Is there a gap in a qubit chain with the moves 001 ↔ 100 and 011 ↔ 101 ↔ 110?

Each site of an infinite chain has the states |0⟩, |1⟩, and H = Σhᵢ, where hᵢ acts on 3 consecutive sites as P₁ + P₂ + (1/2)P₃, with orthogonal projectors on
P₁: 2|001⟩ + |100⟩
P₂: 2|011⟩ + |101⟩ + 2|110⟩
P₃: the span of |010⟩, |111⟩
Bound Δ, the infimum of the positive spectrum over all finite defects and domain walls between zero-energy states.

All bounds are rounded outwards (lower ones down, upper ones up). The percentage width comes from the printed bounds, as does the percentage after “at least”, which is rounded down.

The moves conserve the count N(1). Up to period 3, the repeating pattern on which no term acts is 0.

Upper bounds. H maps a finite defect in such patterns only to other shapes and positions of it, and any positive level among these is at least Δ (z is the Bloch phase per step, tried at ±1). A search of hundreds of defects for low levels gave these examples:
- …000 1 000… only hops, in steps of 2. On it 10H = 15 + 4z + 4z⁻¹. At z = −1 this is 7/10.
- …000 11 000… reaches more than 1000 shapes. Keeping 3, 10, 40, 200, 1000 of them, always adding the narrowest neighbour (widths up to 4, 11, 41, 201, 1001), and minimizing ⟨H²⟩/⟨H⟩, which ignores zero modes, gives Δ ≤ 0.811, 0.681, 0.681, 0.681, 0.681, the last at z = −1.

On 4 sites, h₁+h₂ splits the strings on which it acts into connected classes:
0001 0100: [[8,4], [4,7]]/10, characteristic polynomial 10x² − 15x + 4, eigenvalues (15 − √65)/20, (15 + √65)/20
0010 1000: [[13,4], [4,2]]/10, characteristic polynomial 10x² − 15x + 1, eigenvalues (15 − √185)/20, (15 + √185)/20
0011 0101 0110 1001 1010 1100: [[112,20,40,36,0,0], [20,55,20,0,0,0], [40,20,80,0,20,40], [36,0,0,90,0,36], [0,0,20,0,55,20], [0,0,40,36,20,58]]/90, characteristic polynomial 8100x⁶ − 40500x⁵ + 75629x⁴ − 66462x³ + 27857x² − 4772x + 144, eigenvalues 0.0378, 0.430, 0.520, 1.03, …
0111 1011 1101 1110: [[17,4,8,0], [4,10,8,8], [8,8,10,4], [0,8,4,17]]/18, characteristic polynomial (18x − 1)(x − 1)(18x² − 35x + 9), eigenvalues 1/18, (35 − √577)/36, 1, (35 + √577)/36
1111: 1

On 5 sites, h₁+h₂+h₃ has these classes:
00001 00100 10000: [[8,4,0], [4,15,4], [0,4,2]]/10, characteristic polynomial 50x³ − 125x² + 67x − 4, eigenvalues 0.0681, 0.664, 1.77
00010 01000: [[13,4], [4,7]]/10, eigenvalues 1/2, 3/2
the 10 strings connected to 00011: eigenvalues 0.125, 0.349, 0.747, 0.897, …
the 10 strings connected to 00111: eigenvalues 0.204, 0.355, 0.529, 0.789, …
01111 10111 11011 11101 11110: [[26,4,8,0,0], [4,19,8,8,0], [8,8,18,8,8], [0,8,8,19,4], [0,0,8,4,26]]/18, characteristic polynomial (9x − 5)(2x − 3)(162x³ − 639x² + 692x − 183), eigenvalues 0.393, 5/9, 1.25, 3/2, …
11111: 3/2

A short certificate, checked exactly, is M = 0.09{h₁,h₂} + 0.3{h₂,h₃} + 0.61{h₃,h₄} + 0.3{h₁,h₃} + 0.7{h₂,h₄} + {h₁,h₄} + ΣᵢΣ_P aᵢ(P) g(P) Pᵢ ≥ 0, where h = Σg(P) P:
projector | g | a₁, a₂, a₃, a₄ | g − Σa
P₁ | 1 | 0.06, 0.25, 0.16, 0.3 | 0.23
P₂ | 1 | 0.1, 0.45, 0.3, −0.08 | 0.23
P₃ | 1/2 | 0.2, 0.15, 0.15, −0.23 | 0.23
The anticommutators have total weight 1 at each distance up to 3, as in H², and farther terms commute and have products ≥ 0. So the translates of M add up to at most H² − 0.23H, and Δ ≥ 0.23.

Lower bounds. Let εₘ be the least nonzero level of m consecutive terms with open ends. Terms more than 2 apart commute, so their products are ≥ 0, and ‖h‖ ≤ 1. Squaring the block and adding its translates, as Knabe did, then gives Δ ≥ (mεₘ − 2²)/(m − 2), which no length below makes positive. More flexibly, a semidefinite program makes Σᵢⱼhᵢhⱼ/(m − |i − j|) − γΣhᵢ/m + Y⊗1 − 1⊗Y ≥ 0 on the block, where Y acts on the excited states of m − 1 terms, within each class of strings that they connect. Over all translates Y cancels and only distant products are missing, so H² ≥ γH and Δ ≥ γ.
m | largest matrix | εₘ ≥ | in the class of | unknowns in Y | γ | seconds
3 | 10 | 0.0681 | 00001 | 38 | 0.187 | 0.05
4 | 20 | 0.0762 | 000010 | 135 | 0.511 | 0.07
5 | 35 | 0.0760 | 0000001 | 484 | 0.610 | 0.1
6 | 70 | 0.0768 | 00000010 | 1767 | 0.641 | 2
7 | 126 | 0.0768 | 000000001 | 6546 | 0.666 | 44
8 | 252 | 0.0769 | 0000000010 | – | not run | 0.1

What mattered at m = 6. Each version of that inequality is limited by a worst block state (uncertified), whose products at distance 0, 1, … add up to about the best γ, in units of its energy. With Y = 0 it has 40, 52, 5, 3, <1, <1% of its energy on successive terms, whereas Y forces equal shares.
version | % of its energy in the leading parts of h | products by distance | γ
Y = 0 | P₃: 55, P₁: 45 | 0.724, −0.620, −0.186, ≈0, ≈0, ≈0 | none
no products beyond distance 2 | P₁: 62, P₃: 38 | 0.810, −0.129, −0.350 | 0.331
full | P₁: 69, P₃: 31 | 0.844, −0.015, −0.408, 0.106, 0.096, 0.020 | 0.641

So 0.666 ≤ Δ ≤ 0.681, a width of 2.2% of the upper bound. The level ε₈ ≤ 0.0770, with 35, 56, 3, 5, <1, 1, ≈0, <1% of its energy on successive terms, lies at least 88% below Δ: the ends put it inside the bulk gap.